Extending a lower bound as orbitals are added: 6 electrons in 5 orbitals of oxaziridine with its C–O bond stretched to 1.60 Å

Oxaziridine (CH₃NO, SMILES C1NO1), with its C–O bond stretched from 1.38 to 1.60 Å. Bond lengths in Å: C–H5 1.08. We keep 6 electrons in 5 localized RHF/def2-SVP orbitals, and freeze the other 18. Filled in the mean field: 1 = σ(C–H5), 2 = sp(C) + p(O), 3 = p(O). Empty: 4 = σ*(C–O), 5 = σ*(C–H5).

Let a_p and b_p remove an up and a down electron from orbital p, and E_pq = a_p†a_q + b_p†b_q. Then H = Σ h_pq E_pq + ½ Σ (pq|rs) (E_pq E_rs − δ_qr E_ps) is defined by these rounded integrals, with h_pq = h_qp and (pq|rs) = (qp|rs) = (rs|pq). Any others are set to zero. That can drop small repulsion integrals, apart from their mean field, which we add to h. With that and the rounding, this H is only a model of the active space. Energies are in millihartree.
h11 = −2655, h22 = −3080, h33 = −3007, h44 = −2474, h55 = −1719, h12 = −96, h13 = 40, h14 = −117, h15 = −190, h23 = 16, h24 = 248, h25 = −10, h34 = 2, h35 = −30, h45 = −68
(11|11) = 720, (11|22) = 336, (11|33) = 261, (11|44) = 440, (11|55) = 647, (22|22) = 642, (22|33) = 610, (22|44) = 558, (22|55) = 333, (33|33) = 787, (33|44) = 497, (33|55) = 260, (44|44) = 601, (44|55) = 436, (55|55) = 638
(12|12) = 10, (14|14) = 30, (15|15) = 153, (23|23) = 32, (24|24) = 147, (25|25) = 8, (34|34) = 19, (35|35) = 2, (45|45) = 24
(11|12) = 3, (11|13) = 8, (11|14) = 2, (11|15) = 13, (11|23) = −10, (11|24) = 95, (11|25) = 15, (11|34) = −4, (11|35) = −12, (11|45) = 7, (22|12) = 16, (22|13) = −6, (22|14) = 33, (22|15) = 60, (22|24) = −103, (22|35) = 11, (22|45) = 17, (33|12) = 7, (33|13) = −5, (33|14) = 27, (33|15) = 33, (33|24) = −169, (33|25) = −8, (33|34) = 2, (33|35) = 25, (33|45) = 14, (44|12) = 13, (44|13) = −4, (44|14) = 23, (44|15) = 103, (44|24) = 5, (44|25) = 3, (44|35) = 4, (44|45) = 7, (55|13) = 7, (55|15) = −3, (55|23) = −6, (55|24) = 92, (55|25) = 13, (55|34) = −3, (55|35) = −12, (55|45) = 3
(12|13) = −2, (12|14) = 16, (12|15) = 6, (12|23) = −3, (12|24) = 6, (12|25) = 7, (12|45) = 12, (13|14) = −3, (13|15) = −5, (14|15) = 4, (14|23) = −3, (14|24) = −2, (14|25) = 11, (14|45) = 23, (15|24) = 34, (15|25) = −4, (15|35) = 4, (15|45) = −6, (23|25) = −2, (23|34) = −20, (23|45) = −4, (24|25) = 9, (24|35) = −12, (24|45) = −4, (25|45) = 12

We have numbered the empty orbitals roughly in order of falling occupation, from a preliminary diagonalization of the whole active space. We begin with orbitals 1 to 4, dropping every term of H that has another, and then bring back orbital 5. H, E₀, the operators and the sums over orbitals always refer to the orbitals kept so far.

E₀ is the lowest energy of this finite-basis H for 6 electrons with total spin 0. ⟨H⟩ is linear in the moments γ_pq = ⟨E_pq⟩ and Γ(pq|rs) = ⟨E_pq E_rs⟩ − δ_qr γ_ps, the spin-free one- and two-electron reduced density matrices (RDMs). As H is real, we can take the state to be real, with γ_pq = γ_qp and Γ(pq|rs) = Γ(rs|pq) = Γ(qp|sr). Minimizing ⟨H⟩ over all values of the moments that meet a chosen set of necessary conditions is a semidefinite program, and gives a lower bound (the variational 2-RDM method, or bootstrap).

Our operators are the excitations E_pq, the triplet excitations M_pq = √6 b_p†a_q, the singlet pairs S_pq = b_q a_p + b_p a_q, the triplet pairs T_pq = √6 a_q a_p, the hole pairs S† and T†, and c_p = √2 a_p and c†. The square roots only clear fractions. Averaging a state over all directions of its spin leaves γ and Γ unchanged, so we always do so, for trial states too. Then γ and Γ determine the averages of our operators' products. Normal ordering gives
⟨E_pq†E_rs⟩ = δ_pr γ_qs + Γ(qp|rs)
⟨M_pq†M_rs⟩ = 3δ_pr γ_qs − Γ(qp|rs) − 2Γ(qs|rp)
⟨S_pq†S_rs⟩ = Γ(pr|qs) + Γ(ps|qr)
⟨T_pq†T_rs⟩ = Γ(pr|qs) − Γ(ps|qr)
For holes, add 2δ_pq w_rs + 2δ_rs w_pq − δ_ps w_rq − δ_rq w_ps to each Γ(pq|rs), where w = δ − γ.

The N-representability conditions that we impose are:
- Sum rules, two for the number of electrons and one for the total spin: Σ γ_pp = 6, Σ_r Γ(pq|rr) = 5γ_pq and Σ_r Γ(pr|rq) = −γ_pq.
- Box bounds: 0 ≤ γ_pp ≤ 2, 0 ≤ Γ(pp|qq) ≤ 4, and any other γ is within ±1 and Γ within ±2.
- ⟨A†A⟩ ≥ 0 for each single operator A above.
- The square O†O has ⟨O†O⟩ ≥ 0 for every real combination O of the operators in a chosen basis, so that their moment matrix ⟨A†B⟩ is positive semidefinite. It has a block for each type of operator, and the constant 1 counts as type E. Complete blocks give the P (S, T), Q (S†, T†) and G (E, M) conditions. With only two holes, as at the start, Q alone would already be exact.

This H is small enough to diagonalize, so we do that first. To make a trial state, we take the main kets of the exact lowest state, and optimize and round their amplitudes. This trial state, which we don't normalize, gives an upper bound. In its kets, pq creates the singlet pair a_p†b_q† + a_q†b_p†, and pp creates a_p†b_p†.
ψ = 200|11 22 33⟩ − 27|11 33 44⟩ + 4|11 24 33⟩ − 3|11 22 44⟩ − 3|22 33 44⟩ − 2|12 33 44⟩
Its energy is U ≈ −10611.274, and its correlation energy, counted from its first ket, is 20. The orbitals hold 2.00, 1.96, 2.00 and 0.04 electrons. By the gap we mean U minus the lower bound, and by a gain or loss a rise or fall of the lower bound. We also solve with complete blocks beforehand, and use that bound and E₀ to judge our progress and decide when to stop.

We start with the operators that come nearest to annihilating ψ, those whose ⟨A†A⟩ in ψ is under 0.5 times its average over all states with this number and spin:
Block E: all but the constant, E11, E22, E33, E41, E42 and E43
Block M: all but M41, M42 and M43
Block S: S14, S24, S34, S44
Block S†: all but S44†
Block T: T14, T24, T34
Block c: c4
Block c†: all but c4†
The bound is then −10997.

At each step we look for single operators or small groups that would rule out the current minimizer, and shortlist them, mainly by cheap estimates that use ψ. We try each candidate by solving again, and keep the one that raises the bound most per operator. Those that we show or work through are picked afterwards: the winner, and a sample that favours large gains and violations. Choices are made before rounding, and ties or very near ties are broken arbitrarily. Gains, losses and computed bounds follow from the rounded gaps, so a very small gain or loss shows as zero. Moments, matrix entries, weights and other diagnostics are each rounded from unrounded values, so they can disagree in the last digits, or show as zero when small. Numbers are computed in floating point unless they are called proved. Proved bounds are rounded outwards, and the windows between them come from the printed numbers, as do percentages. By the minimizer we mean the optimal moments, taken near their analytic centre if they aren't unique.

The dual solution is a certificate: it writes ⟨H⟩ as the bound plus nonnegative terms, such as weighted squares. A term's slack is its value in ψ, so the slacks add up to the gap and show where the bound, or ψ, falls short. In a tight certificate, an operator's square can therefore have a large weight only if the operator nearly annihilates ψ. A certificate's split into squares isn't unique, so squares that we quote in different places can come from different splits.

Step 1. The gap is 386. We try 30 candidates, and show 12.
Terms with most slack, taking at most one from each block: 147(2 + Γ(24|24)) has 255; 30(2 + Γ(14|14)) has 59.
(a) The minimizer has Γ(14|24) = 2 (0.02 in ψ; coefficient −4 in ⟨H⟩, counting every term with this moment) and Γ(24|24) = −2 (−0.26 in ψ; coefficient 147 in ⟨H⟩). For A = M14, B = M24 and C = M42,
⟨A†A⟩ = 3γ44 − 2Γ(11|44) − Γ(14|41) = 0
⟨A†B⟩ = −2Γ(12|44) − Γ(14|42) = 0, ⟨B†B⟩ = 3γ44 − 2Γ(22|44) − Γ(24|42) = 0
⟨A†C⟩ = −3Γ(14|24) = −6, ⟨B†C⟩ = −3Γ(24|24) = 6, ⟨C†C⟩ = 3γ22 − 2Γ(22|44) − Γ(24|42) = 6
So O = A − B + C has ⟨O†O⟩ = −18, against 4.3 in ψ.
Adding M42 would constrain Γ(24|24), Γ(14|24), Γ(11|24), γ24 and 3 more, whose box-bound terms have slack 255 + 8 + 1 + 1 + 2 = 267. It gains 288.
(b) The minimizer has Γ(14|24) = 2 (0.02 in ψ; coefficient −4 in ⟨H⟩) and Γ(14|14) = −2 (−0.03 in ψ; coefficient 30 in ⟨H⟩). For A = S11†, B = S12† and C = S44†,
⟨A†A⟩ = 4 − 4γ11 + 2Γ(11|11) = 0
⟨A†B⟩ = −2γ12 + 2Γ(11|12) = 0, ⟨B†B⟩ = 2 − γ11 − γ22 + Γ(11|22) + Γ(12|21) = 0
⟨A†C⟩ = 2Γ(14|14) = −4, ⟨B†C⟩ = 2Γ(14|24) = 4, ⟨C†C⟩ = 4 − 4γ44 + 2Γ(44|44) = 4
So O = A − B + C has ⟨O†O⟩ = −12, against 3.7 in ψ.
Adding S44† would constrain Γ(24|24), Γ(14|14), Γ(34|34), Γ(14|24) and 3 more, whose box-bound terms have slack 255 + 59 + 37 + 8 + 2 = 361. It gains 386.
Gains from other candidates: E22 → 6; E33 → 6; E42 → 272; E43 → 43; M41 → 73; S11, S12 and S22 → 314; S12 → 12; S22 → 246; S23 → 4; c2 → 2.
We keep S44†, which puts a singlet pair into σ*(C–O). To see why S22† and S44† go together, note that S22†|11 33 44⟩ = S44†|11 22 33⟩. These kets have amplitudes −27 and 200 in ψ, so they cancel in S22† + 0.14 S44†. Its square averages to 0.00010 in ψ, against 0.071 for S22† alone. The new certificate has S44† in the square of S22† + 0.2 S11† + 0.14 S44† + 0.13 S33† + …, with weight 265, and its cross terms with S44† supply all of the coefficient 147 of Γ(24|24) in ⟨H⟩.

With 1 operator added, the gap is 0.102. We stop here, and accept this gap against the 0.021 that complete blocks would leave. We try removing each operator in turn, and drop 14 that add little. We keep these, with a gap of 0.105:
Complete blocks: S†
Block E: all but the constant, E11, E22, E33, E41, E42 and E43
Block M: all but M13, M33, M41, M42, M43 and M44

The sum-of-squares certificate for the conditions that we chose, rounded to rational numbers and verified in exact arithmetic, proves E₀ ≥ −10611.379.

With the trial state, we have proved −10611.379 ≤ E₀ ≤ −10611.274, a window of 0.105, or 0.53% of ψ's correlation energy. Our earlier diagonalization gave E₀ ≈ −10611.295, so the lower bound is off by 0.084 and the upper by 0.021.

Now bring back orbital 5, σ*(C–H5). That can lower E₀, so the last lower bound need not hold.

As before, we first diagonalize H, solve with complete blocks, and make a trial state:
ψ = 200|11 22 33⟩ − 26|11 33 44⟩ − 17|22 33 55⟩ + 4|11 24 33⟩ − 4|15 24 33⟩ − 3|11 22 44⟩ − 3|22 33 44⟩ − 2|12 33 44⟩ − 2|14 25 33⟩ + 2|33 44 55⟩ + |11 24 35⟩ − |11 33 45⟩
Its energy is U ≈ −10626.380, and its correlation energy, counted from its first ket, is 35. The orbitals hold 1.98, 1.96, 2.00, 0.04 and 0.02 electrons.

With the basis that we have, the bound is −13650.

No operator in the basis acts on the new orbital yet. So for as long as box bounds account for over 30% of the gap, we try whole classes of operators that do, and keep the class that gains most per operator if it closes at least a fifth of the gap. The gap is 3024.
Slack in each block or other part of the certificate, leaving out any that rounds to zero: box bounds 2877, single operators 22, E 3, M 10, S† 112.
The off-diagonal moments that lower the minimizer's energy most, relative to ψ, are Γ(24|33) = 2 (0.07 in ψ; coefficient −338 in ⟨H⟩), Γ(15|44) = −2 (0.00 in ψ; coefficient 206 in ⟨H⟩), Γ(24|55) = −2 (0.00 in ψ; coefficient 184 in ⟨H⟩) and Γ(15|15) = −2 (−0.17 in ψ; coefficient 153 in ⟨H⟩).
add | gain
E15, E25, E35, E45 | 1048
E15, E25, E35, E45, E51, E52, E53, E54, E55 | 2567
E51, E52, E53, E54 | 792
M15, M25, M35, M45 | 1296
M15, M25, M35, M45, M51, M52, M53, M54, M55 | 2609
M51, M52, M53, M54 | 1243
S15, S25, S35, S45, S55 | 376
S15†, S25†, S35†, S45†, S55† | 1952
T15, T25, T35, T45 | 211
T15†, T25†, T35†, T45† | 208
We keep S15†, S25†, S35†, S45† and S55†.

The gap is 1072.
Slack by part: box bounds 751, single operators 72, E 3, M 7, S† 239.
Terms with most slack: the square of S44† + 0.3 S22† − 0.25 S24† + 0.16 S15† + … with weight 49 has 182; 54(2 + Γ(15|44)) has 108; 46(2 + Γ(15|24)) has 89.
Off the diagonal, the energy is lowered most by Γ(24|33) = 1.93 (0.07 in ψ; coefficient −338 in ⟨H⟩), Γ(15|44) = −2 (0.00 in ψ; coefficient 206 in ⟨H⟩) and Γ(24|55) = −2 (0.00 in ψ; coefficient 184 in ⟨H⟩).
add | gain
E15, E25, E35, E45 | 757
E15, E25, E35, E45, E51, E52, E53, E54, E55 | 1031
E51, E52, E53, E54 | 518
M15, M25, M35, M45 | 711
M15, M25, M35, M45, M51, M52, M53, M54, M55 | 942
M51, M52, M53, M54 | 403
S15, S25, S35, S45, S55 | 52
T15, T25, T35, T45 | 243
T15†, T25†, T35†, T45† | 165
We keep E15, E25, E35 and E45.

The gap is 315.
add | gain
E51, E52, E53, E54 | 145
E51, E52, E53, E54, E55 | 274
M15, M25, M35, M45 | 99
M15, M25, M35, M45, M51, M52, M53, M54, M55 | 241
M51, M52, M53, M54 | 80
S15, S25, S35, S45, S55 | 11
T15, T25, T35, T45 | 16
T15†, T25†, T35†, T45† | 5
We keep E51, E52, E53, E54 and E55.

If a square averages to −v at the minimizer, forcing it up to zero should raise the bound by about kv²/2, where k is its stiffness. A new operator often gains more than that, since it allows other squares too. One extra solve gives the stiffness of every square: 1/k = gᵀ(∇²Φ)⁻¹g, where g is the gradient of that average with respect to the independent moments, and Φ = −μ Σ log det is the interior-point solver's barrier, summed over the blocks and scalar inequalities, at the central path's point with μ = gap/200. These estimates can be a poor guide, so we leave them out at steps where box bounds account for much of the gap.

Step 1. The gap is 41.2. We try 28 candidates, and show 12.
Terms with most slack: the square of E24 + 0.67 E55 + 0.38 E15 + 0.18 E51 + … with weight 129 has 13; the square of S22† + 0.86 S11† − 0.34 S12† + 0.31 S44† + … with weight 63 has 9.
(a) The minimizer has Γ(24|55) = −0.09 (0.00 in ψ; coefficient 184 in ⟨H⟩) and Γ(24|35) = 0.34 (0.02 in ψ; coefficient −24 in ⟨H⟩). For A = E24, B = E35, C = E55 and D = E42,
⟨A†A⟩ = γ44 + Γ(24|42) = 0.13
⟨A†B⟩ = Γ(24|53) = −0.008, ⟨B†B⟩ = γ55 + Γ(35|53) = 0.12
⟨A†C⟩ = Γ(24|55) = −0.094, ⟨B†C⟩ = Γ(35|55) = 0.02, ⟨C†C⟩ = γ55 + Γ(55|55) = 0.15
⟨A†D⟩ = Γ(24|24) = −0.39, ⟨B†D⟩ = Γ(24|35) = 0.34, ⟨C†D⟩ = Γ(24|55) = −0.09, ⟨D†D⟩ = γ22 + Γ(24|42) = 1.78
So O = A − 0.7B + 0.7C + 0.4D has ⟨O†O⟩ = −0.15, against 0.15 in ψ.
Adding E42 would give the enlarged matrix the lowest eigenvalue −0.15, whose eigenvector's square has stiffness 710, which suggests a gain of 8.0. It gains 15.8.
(b) The minimizer has Γ(24|33) = 0.47 (0.07 in ψ; coefficient −338 in ⟨H⟩) and γ44 = 0.23 (0.04 in ψ). For A = T23† and B = T34†,
⟨A†A⟩ = 6 − 3γ22 − 3γ33 + Γ(22|33) − Γ(23|32) = 0
⟨A†B⟩ = 3γ24 + Γ(23|34) − Γ(24|33) = −0.32, ⟨B†B⟩ = 6 − 3γ33 − 3γ44 + Γ(33|44) − Γ(34|43) = 0
So O = A + B has ⟨O†O⟩ = −0.64, against less than 0.001 in ψ.
Adding T23† and T34† would give eigenvalue −0.32 and stiffness 120, so we expect 6.1. They gain 20.6.
Gains from other candidates: E11 → 0.5; E11 and E33 → 22.6; E11, E33 and E42 → 35.5; E22 → 3.6; E33 and E42 → 19.6; E41 → 1.4; M15 → 0.1; M54 → 0.8; M55 → 0.2; T13 and T15 → 1.9.
We keep E42, which moves an electron from sp(C) + p(O) to σ*(C–O). Note that E24|11 33 44⟩ = E42|11 22 33⟩. These kets have amplitudes −26 and 200 in ψ, so they cancel in E24 + 0.13 E42. Its square averages to 0.0038 in ψ, against 0.037 for E24 alone. The new certificate has E42 in the square of E24 + 0.52 E55 + 0.39 E15 + 0.2 E42 + …, with weight 140, and its cross terms with E42 supply 56 of the coefficient 147 of Γ(24|24) in ⟨H⟩.

Step 2. The gap is 25.36. We try 28 candidates, and show 11.
Slack by part: single operators 0.2, E 14.4, M 1.2, S† 9.6.
Terms with most slack: the square of S11† − 0.24 S15† + 0.22 S13† + 0.2 S55† + … with weight 112 has 7; the square of E55 + 0.98 E24 − 0.62 E15 − 0.54 E44 + … with weight 89 has 6.
(a) The minimizer has Γ(24|33) = 0.34 (0.07 in ψ; coefficient −338 in ⟨H⟩) and γ44 = 0.17 (0.04 in ψ). For A = T23† and B = T34†,
⟨A†A⟩ = 6 − 3γ22 − 3γ33 + Γ(22|33) − Γ(23|32) = 0
⟨A†B⟩ = 3γ24 + Γ(23|34) − Γ(24|33) = −0.25, ⟨B†B⟩ = 6 − 3γ33 − 3γ44 + Γ(33|44) − Γ(34|43) = 0
So O = A + B has ⟨O†O⟩ = −0.50, against less than 0.001 in ψ.
Adding T23† and T34† would give eigenvalue −0.25 and stiffness 140, so we expect 4.4. They gain 15.97.
(b) The minimizer has Γ(24|42) = −0.08 (0.00 in ψ; coefficient 147 in ⟨H⟩) and Γ(24|33) = 0.34 (0.07 in ψ; coefficient −338 in ⟨H⟩). For A = E24, B = E42, C = E33 and D = E53,
⟨A†A⟩ = γ44 + Γ(24|42) = 0.089
⟨A†B⟩ = Γ(24|24) = −0.277, ⟨B†B⟩ = γ22 + Γ(24|42) = 1.84
⟨A†C⟩ = Γ(24|33) = 0.341, ⟨B†C⟩ = Γ(24|33) = 0.34, ⟨C†C⟩ = γ33 + Γ(33|33) = 3.73
⟨A†D⟩ = Γ(24|35) = 0.239, ⟨B†D⟩ = Γ(24|53) = −0.05, ⟨C†D⟩ = Γ(33|35) = −0.15, ⟨D†D⟩ = γ33 + Γ(35|53) = 1.94
So O = A + 0.2B − 0.1C − 0.1D has ⟨O†O⟩ = −0.022, against 0.053 in ψ.
Adding E33 would give eigenvalue −0.058 and stiffness 650, so we expect 1.1. It gains 3.80.
(c) The minimizer has Γ(15|15) = −0.33 (−0.17 in ψ; coefficient 153 in ⟨H⟩), Γ(11|11) = 1.89 and Γ(55|55) = 0.022. For O = S55 + 0.2 S11,
⟨O†O⟩ = 2Γ(55|55) + 0.08Γ(11|11) + 0.8Γ(15|15) = 0.044 + 0.151 − 0.264 = −0.069, against 0.053 in ψ.
Adding S11 and S55 would give eigenvalue −0.069 and stiffness 440, so we expect 1.0. They gain 1.38.
Gains from other candidates: E11 → 0.30; E11 and E33 → 19.67; M15 → 0.10; M25 → 0.12; M52 → 0.33; M54 → 1.02; S11, S35 and S55 → 1.67; T12† and T14† → 5.92.
We keep E11 and E33. Note that E11|11 22 33⟩ = E33|11 22 33⟩. So this ket of ψ is annihilated by E11 − E33. Its square averages to 0.032 in ψ, against 4.0 for E11 alone. The new certificate has E33 in the square of E55 + 0.9 E24 − 0.87 E33 + 0.85 E11 + …, with weight 128.

Step 3. The gap is 5.69. We try 25 candidates, and show 7.
Terms with most slack: the square of E15 − E55 + 0.68 E33 − 0.67 E11 + … with weight 96 has 1.1; the square of S12† + 0.17 S22† − 0.14 S34† + 0.11 S35† + … with weight 114 has 0.7.
add | lowest eigenvector of the enlarged matrix | eigenvalue −v | eigenvector's square in ψ | k | kv²/2 | gain
1 | 0.5 E55 + 0.3 E11 − 0.3 E14 − 0.6 + … | −0.0020 | 0.0036 | 150000 | 0.30 | 0.59
E22 | 0.5 E55 − 0.4 E22 − 0.4 E44 + 0.3 E11 + … | −0.0075 | 0.0044 | 7700 | 0.22 | 0.59
E41 | 0.6 E25 + 0.4 E45 + 0.4 E14 + 0.05 E41 + … | −0.0041 | 0.011 | 22000 | 0.18 | 0.23
M15, M42 | 0.8 M24 + 0.5 M15 − 0.2 M11 − 0.1 M42 + … | −0.021 | 0.017 | 1000 | 0.22 | 0.40
M15, M42, M51 | 0.7 M24 + 0.7 M15 − 0.1 M42 − 0.1 M51 + … | −0.068 | 0.010 | 480 | 1.1 | 1.15
M45 | 0.8 M45 + 0.4 M34 − 0.3 M22 − 0.3 M14 + … | −0.020 | 0.028 | 890 | 0.18 | 0.24
T23†, T45† | T23† − 0.022 T45† | −0.0028 | 0.0016 | 38000 | 0.15 | 0.28
We keep the constant.

Step 4. The gap is 5.10. We try 23 candidates, and show 8.
Slack by part: single operators 0.2, E 2.4, M 0.5, S† 2.0.
(a) The minimizer has Γ(25|45) = −0.012 (0.000 in ψ; coefficient 24 in ⟨H⟩), Γ(11|11) = 1.98, Γ(12|14) = 0.00, Γ(15|15) = −0.192, Γ(22|44) = 0.010, Γ(24|42) = 0.001 and Γ(55|55) = 0.016. For O = S55 + 0.7 S24 + 0.1 S11,
⟨O†O⟩ = 2Γ(55|55) + 0.49[Γ(22|44) + Γ(24|42)] + 0.02Γ(11|11) + 2.8Γ(25|45) + 0.4Γ(15|15) + 0.28Γ(12|14) = 0.032 + 0.005 + 0.040 − 0.034 − 0.077 + 0.000 = −0.034, against 0.0034 in ψ.
Adding S11, S24 and S55 would give eigenvalue −0.022 and stiffness 940, so we expect 0.23. They gain 0.15.
(b) The minimizer has Γ(14|25) = −0.10 (0.00 in ψ; coefficient 22 in ⟨H⟩). For A = M15, B = M24, C = M42 and D = M51,
⟨A†A⟩ = 3γ55 − 2Γ(11|55) − Γ(15|51) = 0.052
⟨A†B⟩ = −2Γ(12|45) − Γ(15|42) = 0.004, ⟨B†B⟩ = 3γ44 − 2Γ(22|44) − Γ(24|42) = 0.106
⟨A†C⟩ = −2Γ(14|25) − Γ(15|24) = 0.26, ⟨B†C⟩ = −3Γ(24|24) = 0.80, ⟨C†C⟩ = 3γ22 − 2Γ(22|44) − Γ(24|42) = 5.86
⟨A†D⟩ = −3Γ(15|15) = 0.58, ⟨B†D⟩ = −2Γ(14|25) − Γ(15|24) = 0.26, ⟨C†D⟩ = −2Γ(12|45) − Γ(15|42) = 0.00, ⟨D†D⟩ = 3γ11 − 2Γ(11|55) − Γ(15|51) = 5.93
So O = A + B − 0.2C − 0.1D has ⟨O†O⟩ = −0.13, against 0.022 in ψ.
Adding M15, M42 and M51 would give eigenvalue −0.069 and stiffness 610, so we expect 1.5. They gain 1.57, and separately they gain 0.07, 0.11 and 0.13.
Gains from other candidates: E41 → 0.23; E43 → 0.07; M15 and M42 → 0.52; M51 → 0.13; M55 → 0.22; T23† and T45† → 0.27.
We keep M15, M42 and M51. Note that M15|22 33 55⟩ = −M51|11 22 33⟩. These kets have amplitudes −17 and 200 in ψ, so they cancel in M15 − 0.085 M51. Its square averages to 0.00065 in ψ, against 0.043 for M15 alone. The new certificate has M51 in the square of M15 + 0.39 M24 + 0.32 M11 − 0.1 M51 + …, with weight 43, and its cross terms with M51 supply 25 of the coefficient 153 of Γ(15|15) in ⟨H⟩.

With 21 operators added, the gap is 3.53. We stop here, and accept this gap against the 1.822 that complete blocks would leave. We try removing each operator in turn, and drop E13, M14, M21, M23, M32, M34 and S35†, which add little. The gap is then 3.63.

The sum-of-squares certificate for the conditions that we chose, rounded to rational numbers and verified in exact arithmetic, proves E₀ ≥ −10630.01. These are some of its main squares:
weight | operator | slack
280 | E15 − 0.28 E55 − 0.22 E11 + 0.67 + … | 0.39
264 | E24 + 0.42 E55 + 0.41 E11 − 0.36 E33 + … | 0.32
199 | S11† + 0.09 S55† + 0.07 S13† − 0.06 S12† + … | 0.32
138 | E11 + 0.99 E55 − 0.41 E12 − 1.91 + … | 0.43
84 | S22† − 0.24 S24† + 0.13 S44† + 0.06 S14† + … | 0.11
The sum E11 + E55 counts the electrons in σ(C–H5) and σ*(C–H5) together, and that number fluctuates much less than its parts: its variance is 0.0012 in ψ, against 0.030 for E55 alone.

With the trial state, we have proved −10630.01 ≤ E₀ ≤ −10626.37, a window of 3.64, or 10% of ψ's correlation energy. Our earlier diagonalization gave E₀ ≈ −10626.88, so the lower bound is off by 3.13 and the upper by 0.51.

Here is a summary, with the gaps that complete blocks would leave, alone and with the T1 and T2 conditions (⟨O†O + OO†⟩ ≥ 0 for every cubic O):
orbitals | operators kept | gap | with P, Q and G | with T1 and T2 too
4 | 30 | 0.105 | 0.021 | 0.021
5 | 44 | 3.63 | 1.822 | 0.498